Ground-state bootstrap of an anharmonic well in a magnetic field

A spinless particle of unit mass and charge moves in ℝ², with ħ = 1, in a uniform field B = 4 across the plane. H = ½(p − A)² + V, with A = ½B(−y, x) and
  V = (x² − 2)² + 2y² + x²y².
Bound the ground energy E₀ on both sides.

Bounds, including those on trial energies, are rounded outwards (lower ones down, upper ones up). Widths, growth factors and percentages come from the printed numbers, and keep two significant digits.

Expanded,
  H = 0.5p_x² + 0.5p_y² − 2xp_y + 2yp_x + x⁴ + x²y² − 2x² + 4y² + 4.
Means are averaged over the symmetries (x, y) → (−x, −y); y → −y with complex conjugation. The equations of motion are
  i[H, x] = p_x + 2y
  i[H, y] = p_y − 2x
  i[H, p_x] = 2p_y − 4x³ − 2xy² + 4x
  i[H, p_y] = −2p_x − 2x²y − 8y
and stationarity gives
  O = xy: ⟨xp_y⟩ + ⟨yp_x⟩ − 2⟨x²⟩ + 2⟨y²⟩ = 0
  O = xp_x: ⟨p_x²⟩ + 2⟨xp_y⟩ + 2⟨yp_x⟩ − 4⟨x⁴⟩ − 2⟨x²y²⟩ + 4⟨x²⟩ = 0
  O = yp_y: ⟨p_y²⟩ − 2⟨xp_y⟩ − 2⟨yp_x⟩ − 2⟨x²y²⟩ − 8⟨y²⟩ = 0
No operator lowers the ground energy, so ⟨O†[H, O]⟩ ≥ 0:
  O = x − iy: −⟨xp_y⟩ + ⟨yp_x⟩ + 2⟨x²⟩ + 2⟨y²⟩ + 1 ≥ 0
  O = p_x + ip_y: −2⟨p_x²⟩ − 2⟨p_y²⟩ + 4⟨x³p_y⟩ − 2⟨x²yp_x⟩ + 2⟨xy²p_y⟩ − 4⟨xp_y⟩ − 8⟨yp_x⟩ + 7⟨x²⟩ + ⟨y²⟩ + 2 ≥ 0
  O = p_x − ip_y: 2⟨p_x²⟩ + 2⟨p_y²⟩ − 4⟨x³p_y⟩ + 2⟨x²yp_x⟩ − 2⟨xy²p_y⟩ + 4⟨xp_y⟩ + 8⟨yp_x⟩ + 7⟨x²⟩ + ⟨y²⟩ + 2 ≥ 0
  O = p_x − ix: −⟨p_x²⟩ + 2⟨xp_y⟩ − 2⟨yp_x⟩ − 4⟨x⁴⟩ − 2⟨x²y²⟩ + 10⟨x²⟩ + ⟨y²⟩ − 1.5 ≥ 0
  O = p_y − iy: −⟨p_y²⟩ + 2⟨xp_y⟩ − 2⟨yp_x⟩ − 2⟨x²y²⟩ + ⟨x²⟩ − 8⟨y²⟩ + 4.5 ≥ 0
Products of x and p are Weyl-ordered.

The lowest Landau level and V ≥ 0 give E₀ ≥ 2. With mixed moments, H equals 2.1 + x²y² + Σ v†Gv, where the positive pivots of G's Gaussian elimination show that it is a sum of squares:
  v = (x², 1), G = [1, −2.006; −2.006, 4.1531], pivots ≈ 1.0, 0.13
    v†Gv = x⁴ − 4.012x² + 4.1531
  v = (p_y, ip_x, iy, x), G = [0.5, −0.44, −1.345, −1; −0.44, 0.5, 1, 0.9081; −1.345, 1, 4, 2.645; −1, 0.9081, 2.645, 2.012], pivots ≈ 0.50, 0.11, 0.083, 0.0050
    v†Gv = 0.5p_x² + 0.5p_y² − 2xp_y + 2yp_x + 2.012x² + 4y² − 2.2531
So E₀ ≥ 2.1.

By themselves, squares O†O with O above weight 2 add nothing, since their leading terms can't cancel. They count in the rows that impose both ⟨O†O⟩ ≥ 0 and ⟨O†[H, O]⟩ ≥ 0. The weights are 1 for x and y and 2 for each momentum. The table has the least and greatest ⟨H⟩ that the constraints allow, for all O up to a weight, from exactly checked semidefinite duals. The width between them is relative to E₀ − min V ≈ 3.81.

constraints | free moments | lower | upper | width | seconds
squares only | 9 | 2.24 | none | — | 0.04
both, weight 2 | 7 | 2.24 | 5.10 | 0.75 | 0.05
both, weight 3 | 15 | 3.69 | 5.03 | 0.35 | 0.08
both, weight 4 | 24 | 3.8111 | 3.872 | 0.016 | 0.3
both, weight 5 | 39 | 3.812557 | 3.8143 | 4.6×10⁻⁴ | 1
both, weight 6 | 55 | 3.81260902 | 3.8138 | 3.1×10⁻⁴ | 4
both, weight 7 | 79 | 3.81260921 | 3.812656 | 1.2×10⁻⁵ | 19
both, weight 8 | 104 | 3.81260921 | 3.81260922 | 2.6×10⁻⁹ | 87

A trial state with 46 oscillator states a mode gives E₀ ≤ 3.81260922. With constraints left out at weight 4, each bound's distance from the opposite end of the best interval, [3.81260921, 3.81260922], grows by the factor in brackets:

restriction | lower | upper
momenta appear in no product | 3.17 (×430) | 5.06 (×21)
no product of two momenta | 3.790 (×15) | 4.17 (×6.0)
no O above weight 2 mixes variables | 3.760 (×35) | 4.50 (×12)
⟨O†[H, O]⟩ ≥ 0 only to weight 3, stationarity kept | 3.69 (×81) | 5.03 (×20)
⟨O†O⟩ only to weight 3 | 3.779 (×22) | 4.20 (×6.5)

With ⟨H⟩ at most the trial state's energy, the constraints bound other means, beside uncertified values.

mean of | certified at weight 4 | an optimum with squares only
L = xp_y − yp_x | [3.070, 3.104] | 3.36
x² + y² | [1.818, 1.831] | 2.12
x² − y² | [1.5169, 1.5238] | 1.89
(x² + y²)² | [4.125, 4.158] | not fixed

The trial states (x + iy)ᵐ exp(−(x² + y²)/4v) have energies
  m = 0: 0.25/v + 4 + 2v + 4v² ≤ 5.750 at v = 0.25
  m = 1: 0.5/v + 2 + 4v + 12v² ≤ 5.729 at v = 0.23
  m = 2: 0.75/v + 6v + 24v² ≤ 5.890 at v = 0.21
At B = 0, weight 4 and a trial state put the ground energy in [3.1232, 3.1282], so the diamagnetic shift is in [0.68440, 0.68941]. Keeping the zero-field state adds B²⟨x² + y²⟩/8 ≈ 3.39, which is 390% above the shift's upper bound. In other fields, at weight 4:

B | E₀ | ⟨xp_y − yp_x⟩
2 | [3.337, 3.412] | [1.27, 1.47]
6 | [4.444, 4.508] | [4.71, 4.90]
8 | [5.187, 5.262] | [6.53, 6.76]